A particle in a floor plan of eleven rectangles

· A · ·
B C D ·
E F G H
I · J K

The columns are 1, 2, 4 and 1 wide, and the rows, from the top, 1, 1, 1 and 4 high. Bound the lowest eigenvalue λ of the continuum −∇² in the lettered region, with ψ = 0 on its walls. Is the five-point finite-difference eigenvalue a bound here?

Bounds are rounded outwards (lower ones down, upper ones up). Gaps and percentages come from the printed bounds.

Enlarging the region lowers λ, so the enclosing 8×7 box gives λ ≥ π²(1/64 + 1/49) ≥ 0.3556. Rounding it into a disc of the same area 41 also lowers it (Faber–Krahn), so λ ≥ 2.4048²π/41 ≥ 0.4431. Along a wall-to-wall chord of length ℓ, the kinetic energy is at least π²/ℓ² per unit probability. Summed over the axis-parallel chords through a point, 1/ℓ² is 1/64 + 1/36 = 25/576 in E and G; 1/49 + 1/36 = 85/1764 in B and D; 1/64 + 1/25 = 89/1600 in H; 1/36 + 1/25 = 61/900 in J; 1/25 + 1/25 = 2/25 in K; 1/64 + 1/9 = 73/576 in F; and no less in A, C and I. So λ ≥ 25π²/576 ≥ 0.4283.

The inscribed 5×5 rectangle GHJK gives λ ≤ 2π²/25 ≤ 0.7896. A better trial state mixes the normalized ground states of three rectangles, each extended by zero: u₁ on GHJK (5×5, level 0.7896), u₂ on DGJ (4×6, level 0.8911) and u₃ on BCDEFG (7×2, level 2.669). Where they overlap, (∫uᵢuⱼ, ∫∇uᵢ·∇uⱼ) is (0.884, 0.592) for u₁u₂; (0.0548, −0.217) for u₁u₃; (0.249, 0.119) for u₂u₃. These are rounded to the safe side, and ψ = 5u₁ + 2u₂ + u₃ has ∫ψ² ≥ 49.224 and ∫|∇ψ|² ≤ 36.1194, so λ ≤ 0.7338.

Hersch's method gives each shared edge its own number p, and adds p∫ψ² over that edge to the energy on one side and −p∫ψ² on the other, which changes nothing in total. Each rectangle then separates into intervals with these Robin coefficients at their ends (∞ at walls), and λ is at least the lowest rectangle's level. The table gives each interval's two coefficients and its ground state, with rounded constants and coordinates measured within the rectangle, and adds up the exact levels, each rounded down.

rectangle | x ends: ground state | y ends: ground state | level ≥
A | (∞, ∞): sin(πx/2) | (−1.54, ∞): sinh(1.34(1−y)) | 2.467 − 1.806 = 0.661
B | (∞, −1.91): sinh(1.81x) | (0.89, ∞): sin(1.99(1−y)) | −3.278 + 3.964 = 0.686
C | (1.91, −0.56): sinh(0.462x + 0.25) | (−0.08, 1.54): sin(0.938(1−y) + 0.55) | −0.213 + 0.880 = 0.667
D | (0.56, ∞): sin(0.584(4−x)) | (−0.89, ∞): sin(0.568(1−y)) | 0.340 + 0.322 = 0.662
E | (∞, −0.64): sin(1.00x) | (3.03, −0.89): sinh(0.573y + 0.19) | 1.005 − 0.328 = 0.677
F | (0.64, −1.39): cosh(1.39x + 0.50) | (∞, 0.08): sin(1.62y) | −1.943 + 2.624 = 0.681
G | (1.39, 1.23): sin(0.577x + 0.39) | (−0.26, 0.89): sin(0.573(1−y) + 0.57) | 0.333 + 0.328 = 0.661
H | (−1.23, ∞): sinh(0.850(1−x)) | (−0.49, ∞): sin(1.18(1−y)) | −0.723 + 1.382 = 0.659
I | (∞, ∞): sin(πx) | (∞, −3.03): sinh(3.03y) | 9.869 − 9.181 = 0.688
J | (∞, 0.88): sin(0.630x) | (∞, 0.26): sin(0.510y) | 0.396 + 0.260 = 0.656
K | (−0.88, ∞): sin(0.593(1−x)) | (∞, 0.49): sin(0.570y) | 0.351 + 0.325 = 0.676

Hence λ ≥ 0.656, set by J. Subdividing tightens this. Each row below uses the optimal p on its grid for the lower bound, and Rayleigh–Ritz with piecewise biquadratic functions for the upper one. Graded parts grow as 1:3:5:… from both ends.

parts per side | numbers p | functions | lower | upper | gap/upper | time
1 | 13 | 27 | 0.659 | 0.692 | 4.8% | 8 ms
2 equal | 70 | 141 | 0.668 | 0.684 | 2.3% | 20 ms
4 equal | 316 | 633 | 0.6740 | 0.6808 | 1.0% | 50 ms
8 equal | 1336 | 2673 | 0.6769 | 0.6801 | 0.47% | 0.1 s
8 graded | 1336 | 2673 | 0.6783 | 0.6798 | 0.22% | 0.3 s
16 graded | 5488 | 10977 | 0.67923 | 0.67964 | 0.060% | 0.7 s

The certificate's 0.656 closes 90% of the gap between Faber–Krahn's 0.4431 and the upper bound 0.67964.

On a box, the five-point Laplacian always underestimates λ. On this region it gives, in floating point:

spacing | inner points | eigenvalue | verdict
1/2 | 127 | 0.68156 | too high
1/3 | 313 | 0.68152 | too high
1/4 | 581 | 0.68120 | too high
1/6 | 1363 | 0.68072 | too high
1/8 | 2473 | 0.68044 | too high
1/12 | 5677 | 0.68014 | too high
1/16 | 10193 | 0.68000 | too high

So it is not a lower bound here.